A moment bootstrap for the Hubbard model on a chain with four-rings, 8-rings and six sites per cell at n = 1

Spin-½ electrons move on an infinite one-dimensional lattice with sites A, B, C, D, E and F in each cell. Each cell's bonds, with the far end's cell offset in brackets, are of four types:
  α: A–D, A–E, C–D, C–E
  β: B–F
  γ: D–F, E–B(1)
  δ: D–E(1)
Coordination numbers are 2 for A, B, C and F, and 4 for D and E.

  H = −Σ_bonds t T_ij + Σ_sites (U/2) q_i²,

with T_ij = Σ_σ (c†_iσ c_jσ + h.c.) and q_i = n_i − 1. Here t = 1 and U = 5. There is n = 1 electron per site, and e is the ground-state energy per site. Which families of operators raise the lower bound on e most?

Bounds on e are rounded outwards (lower ones down, upper ones up). Gaps and percentages come from the rounded bounds.

For any operators O_a, the matrix ⟨O_a† O_b⟩ is positive semidefinite. The expectation values (moments) of a ground state averaged over the symmetries of H, particle–hole included, obey this. So the least energy of all symmetric moments that do, and that have the given density, is a lower bound, which a sum of squares certifies. Sites are named by position, so B1 is site B of cell 1. The equations of motion
  [c↑(A0), H] = 5(n↓(A0) − ½) c↑(A0) − [c↑(D0) + c↑(E0)],
  [c↑(B1), H] = −[c↑(E0) + c↑(F1)] + 5(n↓(B1) − ½) c↑(B1),
  [c↑(D0), H] = −[c↑(A0) + c↑(C0) + c↑(F0) + c↑(E1)] + 5(n↓(D0) − ½) c↑(D0)
suggest which O to try.

Positive density matrices on single bonds, kept throughout, give e ≥ −1.6951. At that optimum the amplitudes g = ⟨c†_i↑ c_j↑⟩ around site D have Σg² = 4 × 0.4528² ≈ 0.820, above Pauli's limit ⟨n↑⟩(1 − ⟨n↑⟩) = 0.500 × 0.500 ≈ 0.250. Operators are taken from windows: those of radius 0 to 3, counted in bonds, around the site D0 hold 1, 5, 10 and 15 sites. Taking as O every c_i and c†_i in the largest window gives −1.0998. That optimum has Σg² = 2 × 0.221² + 0.260² + 0.234² ≈ 0.220. The site is empty, spin up, spin down or doubly occupied with probabilities 0.036, 0.464, 0.464 and 0.036, for which Cauchy–Schwarz allows 0.464(√0.036 + √0.036)² ≈ 0.067, so no state has these moments. Adding b_iσ = (2n_i,−σ − 1)c_iσ gives −0.7015. With windows of radius 0, 1, 2 and 3 this bound is −1.6951, −0.9031, −0.7210 and −0.7015.

Upper bounds come from trial states. Uncorrelated sites, filled at random so as to minimize just the on-site terms, have energy 0. A Hartree–Fock state in a doubled cell (local spins up to 0.44, hardly any net spin) gives e ≤ −0.4849. Matrix-product states of bond dimension 16, 40 and 100 give e ≤ −0.5476, −0.5555 and −0.5585. A gap is the distance from a lower bound to −0.5585, relative to the energy 0.5585 gained over the uncorrelated sites.

Each round now tries every remaining family and keeps the best. One-site operators fill the window of radius 3, and the others that of radius 2, which has 10 bonds. Here a pair i, j is a bond; a triple i, j, k is any three connected sites; l is two bonds from i; S is the spin. Adjoints and all spin components are included. The 3-site ρ is the density matrix of the sites A0 C0 D0, A0 D0 E0, A0 D0 F0, B0 D0 F0, A0 D0 E1 and D0 F0 E1. A ground state also has ⟨[H, O]⟩ = 0, which is tried for number-conserving O of low degree whose equation needs no new moments. Trials above a size limit were skipped. Each entry is the rise of the rounded lower bound, in percent of the distance 0.1430 from −0.7015 to the upper bound, and 0 stands for anything under 0.05.
family | new moments at first | round 1 | round 2 | round 3 | round 4 | round 5 | round 6
{n_i, n_i², S_i, c†_i c_j} | 229 | 0 | 0 | 0 | 0.1 | 0.1 | 0.1
{c_i c_i, c_i c_j} | 76 | 0 | 0 | 0 | 0 | 0.3 | 0.2
q_i c_j | 141 | 9.4 | 0.9 | 0.6 | kept | kept | kept
S_i c_j | 170 | 54.6 | kept | kept | kept | kept | kept
c†_i c_j c_j | 137 | 2.1 | 0.6 | 0.4 | 1.7 | kept | kept
S_i S_j | 56 | 0 | 0 | 0 | 0 | 0 | 0
c†_i c_j c_k | 1041 | 8.7 | 7.0 | not tried | not tried | not tried | not tried
c_i c_j c_k | 174 | 0 | 0 | 0 | 0 | 0 | 0
S_i c_l | 280 | 23.6 | 10.6 | kept | kept | kept | kept
3-site ρ | 204 | 24.6 | 6.6 | 0.2 | 1.1 | 1.7 | 1.6
⟨[H, O]⟩ = 0 | 0 | 0.1 | 0.8 | 0.5 | 0.6 | 1.9 | kept
Once c†_i c_j c_j is in, the gain from ⟨[H, O]⟩ = 0 grows from 0.6% to 1.9%. Once q_i c_j is in, the gain from c†_i c_j c_j grows from 0.4% to 1.7%. Most of what 3-site ρ offered in round 1 is also supplied by S_i c_j.

In the ladder each row adds to those above it. The last columns are some uncertified means at one optimum. Sums and limits use their unrounded values.
added | moments | largest matrix | seconds for this solve alone | lower bound | gap | T_ij on α | T_ij on γ | S_i·S_j on α | S_i·S_j on γ | S_i·S_j on δ | Σg² | its Cauchy–Schwarz limit
bonds only | 27 | 4 | <0.1 | −1.6951 | 204% | 1.811 | 1.811 | −0.534 | −0.534 | −0.534 | 0.820 | 0.205
c_i | 43 | 15 | <0.1 | −1.0998 | 97% | 0.884 | 1.038 | −0.695 | −0.696 | −0.655 | 0.220 | 0.067
b_i | 89 | 30 | <0.1 | −0.7015 | 26% | 0.751 | 0.825 | −0.489 | −0.447 | −0.367 | 0.143 | 0.158
S_i c_j | 259 | 50 | 0.1 | −0.6234 | 12% | 0.705 | 0.793 | −0.260 | −0.313 | −0.231 | 0.133 | 0.165
S_i c_l | 641 | 78 | 0.4 | −0.6083 | 8.9% | 0.698 | 0.792 | −0.243 | −0.283 | −0.183 | 0.130 | 0.167
q_i c_j | 895 | 98 | 0.6 | −0.6074 | 8.8% | 0.697 | 0.793 | −0.242 | −0.283 | −0.182 | 0.130 | 0.167
c†_i c_j c_j | 1201 | 118 | 1 | −0.6049 | 8.3% | 0.699 | 0.790 | −0.245 | −0.287 | −0.177 | 0.129 | 0.168
⟨[H, O]⟩ = 0 | 1201 | 118 | 1 | −0.6022 | 7.8% | 0.699 | 0.790 | −0.251 | −0.284 | −0.177 | 0.128 | 0.170
3-site ρ | 1299 | 118 | 2 | −0.5999 | 7.4% | 0.699 | 0.783 | −0.258 | −0.284 | −0.174 | 0.127 | 0.169
A spin with four neighbours has Σ_j S_i·S_j ≥ −1.5. In the row 'b_i', site D holds a spin with probability 0.804, which allows −1.206, yet the sum is −1.792. The later rows respect this to 0.01 at that site.

From the bound −0.5999 after round 6, leaving out c_i costs 0.1038; b_i costs 0.0584; S_i c_j costs 0.0297; S_i c_l costs 0.0049; c†_i c_j c_j costs 0.0044; q_i c_j costs 0.0037; ⟨[H, O]⟩ = 0 costs 0.0025; 3-site ρ costs 0.0023.

The gap 0.0414 of the best bound splits among the terms of H by the difference of their uncertified means:
term | coefficient per site | mean in the bound | in the best trial state | part of the gap
q_i² on A and C | 5/6 | 0.1186 | 0.1175 | −0.001
q_i² on B and F | 5/6 | 0.1540 | 0.1487 | −0.004
q_i² on D and E | 5/6 | 0.2152 | 0.2026 | −0.011
T_ij on α bonds | −2/3 | 0.6992 | 0.6870 | 0.008
T_ij on β bonds | −1/6 | 1.0142 | 1.0146 | −0.00007
T_ij on γ bonds | −1/3 | 0.7834 | 0.6684 | 0.038
T_ij on δ bonds | −1/6 | 0.6598 | 0.5957 | 0.011

Result: −0.5999 ≤ e ≤ −0.5585, a gap of 7.4%. The best mean-field energy found, −0.4849, is too high by 0.0736 to 0.1150.